Ground state of 31 particles with the Yukawa repulsion exp(−r)/r in a 2D harmonic trap

31 identical classical particles move in 2 dimensions, each with the energy U = ρ²/2 at distance ρ from the centre. Each of the 465 pairs adds v = exp(−r)/r, with r the straight-line distance. Enclose the lowest energy E₀ over all configurations.

Bounds are rounded outwards (lower ones down, upper ones up). Gaps come from the printed bounds.

The tangent in r² at r = 2.22 gives v ≥ 0.12768 − 0.015983r² (rounded outwards). As Σ_pairs r² ≤ 31 Σρ², each particle is left with U − 0.495473ρ² ≥ 0, and E₀ ≥ 59.3. A regular 31-gon at ρ = 2.13 has the distances 0.431, 0.858, 1.275, 1.68, 2.067, 2.434, 2.775, 3.088, 3.369, 3.615, 3.825, 3.995, 4.124, 4.211, 4.255. Unrounded, they give v = 1.51, 0.495, 0.219, 0.111, 0.0612, 0.0360, 0.0225, 0.0148, 0.0102, 0.00744, 0.00571, 0.00461, 0.00392, 0.00352, 0.00334, with U = 2.2685, so E₀ ≤ 148.1.

The best of 600 numerical descents (5 mirror lines), with its particles grouped by ρ, and with distances and energies from the unrounded positions:
particles | ρ | azimuths φ (°) | nearest r | ΣU | Σv within
1 | 0 | – | 0.796 | 0 | 0
5 | 0.796 | 48 120 192 264 336 | 0.796 | 1.585 | 2.821
10 | 1.42 to 1.6 | 12 48 84 120 156 192 228 264 300 336 | 0.81 to 0.91 | 11.464 | 5.676
15 | 2.32 to 2.49 | 0 24 48 72 96 120 144 168 192 216 240 264 288 312 336 | 0.89 to 0.96 | 42.541 | 7.228
Pairs between rows add 2.832 (1 with 2), 1.478 (1 with 3), 0.587 (1 with 4), 10.146 (2 with 3), 3.745 (2 with 4), 13.555 (3 with 4). The total, verified and rounded up, gives E₀ ≤ 103.66.

Let K(x, x′) = Σ_m K_m(ρ, ρ′) cos m(φ − φ′). If each K_m is a positive semidefinite form in a few functions of ρ, then Σ_ij K, with i = j included, is a sum of squares. Subtracting it and sharing the one-body terms among the pairs gives E₀ ≥ 465 min [v − 2K(x, x′) + W(x) + W(x′)] with W = [U − K(x, x)]/30. With functions adapted to the trial configuration above, a semidefinite program picks K at sampled positions, and the minimum is then bounded rigorously on small cells, and far out by the growth of U. Its dual, the relaxed optimum, is a pair distribution that no configuration need have. The table gives its (uncertified) particle count and mean ρ in zones cut midway between the rows above. Gaps are relative to 31a|v′(a)| = 26.9, with a = 0.892 the median nearest distance.
functions for m = 0, 1, … | relaxed optimum | lower bound | gap | seconds
4 2 2 1 1 1 | 2.88 at 0.3, 1.89 at 0.71, 19.77 at 1.62, 6.46 at 2.45 | 87.1 | 62% | 5.4
5 3 3 2 2 2 1 1 1 | 0.28 at 0.17, 8.07 at 0.82, 2.85 at 1.34, 19.8 at 2.15 | 96.57 | 26% | 5.9
7 5 4 4 4 3 3 2 2 1 1 1 1 | 0.5 at 0.3, 4.13 at 0.68, 11.67 at 1.46, 14.7 at 2.35 | 102.19 | 5.5% | 6.3
9 7 7 6 6 5 5 4 4 4 3 3 2 2 2 1 1 1 1 | 0.98 at 0.07, 5.62 at 0.83, 10.29 at 1.57, 14.11 at 2.4 | 103.41 | 0.93% | 19
11 9 9 8 8 8 7 7 6 6 5 5 4 4 4 3 3 3 2 2 2 1 1 1 | 0.94 at 0.06, 5.44 at 0.82, 10.67 at 1.57, 13.95 at 2.41 | 103.47 | 0.71% | 56

A harmonic costs nothing on a thin ring where its own sum vanishes. On the trial's largest row, the unrounded angles give Σ_ij cos m(φ − φ′) = 0, 0, 0, 0, 0.0006, 0, 0, 0, 0, 0.002, 0, 0, 0, 0 for m = 1 to 14. Of the best kernel's gap of 0.19 (with shares from unrounded values), 20% is the trial's Σ_ij K, led by m = 0 (11%) and m = 5 (4%). Passing from sampled positions to whole cells loses 49%, and the rest is pairs above the minimum.

The number n of particles with ρ < 1.9375 is 16 in the trial and 17.05 in the best kernel's relaxed optimum. Once n is fixed, pairs with two, one or no particles there can have separate minima. For n = 16 a new kernel gives 120 × 0.2216 + 240 × 0.22273 + 105 × 0.22351 ≥ 103.51. One more kernel is made for n = 0 to 15 together and one for n = 17 to 31 together (79 s in all), and each n takes the best bound from any kernel, the earlier ones included:
n | E, at least
0 to 12 | 103.70
13 | 103.65
14 | 103.60
15 | 103.55
16 | 103.51
17 to 21 | 103.49
22 to 31 | 103.48
Bounds above 103.66 rule out all but n = 13 to 31 for a ground state. In all, 103.48 ≤ E₀ ≤ 103.66, a gap of 0.67% against the tangent's 165%.